Bounds from closed walks for the Hubbard model on a two-dimensional net with hexagons and four sites per cell at n = 1

Spin-½ electrons move on an infinite two-dimensional lattice with sites A, B, C and D in each cell. Each cell's bonds, with the far end's cell offset in brackets, are of four types:
  α: A–C, C–A(1,0)
  β: B–C, D–A(1,1)
  γ: B–D
  δ: A–C(0,1)
Coordination numbers are 4 for A and C, and 2 for B and D.

  H = −Σ_bonds t T_ij + Σ_sites U d_i,

with T_ij = Σ_σ (c†_iσ c_jσ + h.c.), n_i = n_i↑ + n_i↓ and d_i = n_i↑ n_i↓. Here t = 1 and U = 12. There is n = 1 electron per site, and e is the ground-state energy per site. What do closed walks prove about e and ⟨d⟩?

Bounds are rounded outwards (lower ones down, upper ones up). Gaps come from the printed bounds, as does the percentage after “at least”, which is rounded down.

The Langer–Mattis bound. The lattice is bipartite, with A and B on one side and C and D on the other, so averaging over particle–hole conjugation makes every ⟨n_iσ⟩ = ½. Then b_iσ = (2n_i,−σ − 1)c_iσ has {b, b†} = 1 and ⟨{c, b†}⟩ = 0, so c and b obey Pauli's principle as two orbitals would. Since d = (c†b + b†c)/4 + n_σ/2, H is quadratic in them apart from U/4 per site, and a level ε of the hopping matrix gives the block [[ε, 1.5], [1.5, 0]] for each spin. Filling the negative levels gives
  e ≥ 3 − avg √(ε² + 9),
where avg is the mean over that matrix's spectrum. The Fermi sea in a staggered magnetic field ±Δ has ⟨d_i⟩ = ¼ − m_i², m_i being its staggered shift of ⟨n_i↑⟩. With |U|m² ≥ 2Δm − Δ²/|U|,
  e ≤ 3 + Δ²/12 − avg √(ε² + Δ²).

At wave vector k the levels solve ε⁴ − (6 + 2 cos k₁ + 2 cos k₂ + 2 cos(k₁ + k₂))ε² + 4 + 2 cos k₁ − 2 cos(k₁ + 2k₂) = 0. Let w count the walks of j steps to each site. Then Σw², averaged over the start, is M_2j = avg ε^2j.
  From A (and likewise C), by j:
    1: 1 on D(−1,−1), C(−1,0), C, C(0,1). Σw² = 4.
    2: 4 on A; 1 on A(−1,−1), B(−1,−1), A(−1,0), B(−1,0), A(0,−1), B, A(0,1), B(0,1), A(1,0), A(1,1). Σw² = 26.
    3: 7 on C(−1,0), C, C(0,1); 5 on D(−1,−1); 3 on C(−1,−1); 2 on D(−1,0), C(−1,1), D, C(1,1); 1 on D(−2,−2), C(−2,−1), D(−2,−1), C(−2,0), D(−1,−2), C(0,−1), D(0,−1), D(0,1), C(0,2), C(1,0), C(1,2). Σw² = 208.
    4: 26 on A; 12 on 4 sites; 11 on A(−1,0), A(1,0); 9 on B(−1,0), B; 8 on B(−1,−1), B(0,1); 3 on A(−1,−2), A(1,2); 2 on 8 sites; 1 on 12 sites. Σw² = 1846.
    5: 58 on 3 sites; 35 on C(−1,−1); 34 on D(−1,−1); 27 on C(−1,1), C(1,1); 21 on D(−1,0), D; 17 on 4 sites; 15 on C(−2,0), C(1,0); 13 on 4 sites; 11 on D(0,1); 5 on C(−2,−2), C(−1,−2); 3 on 10 sites; 2 on 4 sites; 1 on 12 sites. Σw² = 17384.
  From B (and likewise D), by j:
    1: 1 on C, D. Σw² = 2.
    2: 2 on B; 1 on A(0,−1), A, A(1,0), A(1,1). Σw² = 8.
    3: 5 on C; 3 on D; 2 on C(0,1), C(1,1); 1 on D(−1,−2), C(−1,−1), D(−1,−1), C(−1,0), C(0,−1), D(0,−1), C(1,0), C(1,2). Σw² = 50.
    4: 9 on A, A(1,0); 8 on 3 sites including the start; 2 on 8 sites; 1 on 10 sites. Σw² = 396.
    5: 34 on C; 21 on C(0,1), C(1,1); 16 on D; 13 on 4 sites; 11 on 3 sites; 9 on D(−1,−2); 3 on 9 sites; 2 on 4 sites; 1 on 11 sites. Σw² = 3522.
    6: 79 on A, A(1,0); 69 on A(0,−1), A(1,1); 50 on B; 30 on 4 sites; 24 on 4 sites; 18 on 6 sites; 16 on B(−1,0), B(1,0); 12 on B(−1,−2), B(1,2); 3 on 18 sites; 1 on 12 sites. Σw² = 33326.
Carried on to j = 6, this gives M_2 = (2 × 4 + 2 × 2)/4 = 3, M_4 = (2 × 26 + 2 × 8)/4 = 17, M_6 = (2 × 208 + 2 × 50)/4 = 129, M_8 = (2 × 1846 + 2 × 396)/4 = 1121, M_10 = 10453 and M_12 = 101681.

In x = ε², the square root has negative even derivatives and positive odd ones. So Gauss's quadrature overestimates its mean, and Radau's, with an extra node at x = 0, underestimates it.
  One Gauss node, at M_2: e ≥ 3 − √(3 + 9) ≥ −0.4642.
  One Radau node, at M_4/M_2 = 17/3 with weight M_2²/M_4 = 9/17, and Δ = 5.8: 3 + 841/300 − (8/17) × 5.8 − (9/17)√(17/3 + 33.64) gives e ≤ −0.2452.
More nodes are zeros of the orthogonal polynomials P_(j+1) = εP_j − a_j P_(j−1), with a_j = 3, 8/3, 49/12, 429/196, 24488/7007, ≈2.6595. Numbers marked ≈ are rounded from exact fractions, which the later steps use. Each sum is of weight × square root, and its bound is certified from unrounded values.
  Gauss, to M_6: 4x² − 39x + 49 = 0 at 1.48153 and 8.26847; 0.77627 × 3.23752 + 0.22373 × 4.15553 ≈ 3.44291, so e ≥ −0.4430.
  Radau, to M_8, Δ = 5.8: 49x² − 585x + 1208 = 0 at 2.65570 and 9.28308; 0.23676 × 5.80000 + 0.61642 × 6.02459 + 0.14682 × 6.55157 ≈ 6.04879, so e ≤ −0.2454.
  Gauss, to M_10: 143x³ − 2207x² + 8398x − 6122 = 0 at 0.95286, 4.50292 and 9.97778; 0.57702 × 3.15482 + 0.32334 × 3.67463 + 0.09964 × 4.35635 ≈ 3.44262, so e ≥ −0.4427.
  Radau, to M_12, Δ = 5.8: 3061x³ − 55383x² + 276956x − 331742 = 0 at 1.75247, 5.95410 and 10.38654; 0.14323 × 5.80000 + 0.57785 × 5.94916 + 0.20523 × 6.29238 + 0.07369 × 6.63525 ≈ 6.04879, so e ≤ −0.2454.
Walks of 16, 24 or 32 steps give −0.4427 ≤ e ≤ −0.2454, in <0.1 s. By Radau's rule the lower formula is at most −0.4426.

Anderson's bound instead spreads one cell of H − μN over equivalent terms of an operator h on the sites A00 A01 B01 C01 D01 A11, numbered from 1, and takes its lowest level over all particle numbers. Sites are named by position, so B10 is site B of cell (1,0). The best weights, at μ = 6, round to
  h = −2(T_24 + T_46)/2 − 2 T_34 − T_35 − T_14 + 0.79 d_1 + 1.58(d_2 + d_6)/2 + 21.63 d_4 + 23.02 d_3 + 0.98 d_5 − 0.39 n_1 − 0.79(n_2 + n_6)/2 − 10.82 n_4 − 11.51 n_3 − 0.49 n_5.
With 0, 1, 2, … electrons the lowest levels are about 0.00, −13.34, −23.40, −24.18, −24.85, −25.18, −25.483, −25.18, −24.85, −24.17, −23.39, −13.33, 0.00. The proved minimum gives e ≥ [−25.4828 + 6 × 4]/4 = −0.3707.
Below, U varies, and the best bounds' gap is relative to |upper bound|.
U | Langer–Mattis | cluster | upper bound | gap
3 | −1.0075 | −1.0793 | −0.8200 | 23%
6 | −0.7209 | −0.7087 | −0.4686 | 51%
12 | −0.4427 | −0.3707 | −0.2454 | 51%
24 | −0.2411 | −0.1770 | −0.1244 | 42%
48 | −0.1239 | −0.0852 | −0.0623 | 37%
The cluster is better at U = 6, 12, 24 and 48. At large U the two formulas tend to −6/|U| and −3/|U|.

At U = 12, a matrix-product state of bond dimension 120 on independent strips improves the upper bound to −0.2713, so at least 13% of the gap between the two 32-step bounds lies on the upper side. Thus −0.3707 ≤ e ≤ −0.2713. The lower bound comes from the cluster, as worked above. Since e is concave in U with slope ⟨d⟩, the chord to U = 24 gives ⟨d⟩ ≥ (−0.1770 + 0.2713)/12 ≥ 0.007, and that to U = 6 gives ⟨d⟩ ≤ (−0.2713 + 0.7087)/6 ≤ 0.073. Uncertified, the lower formula's slope is 0.030, and the best trial state has 0.021.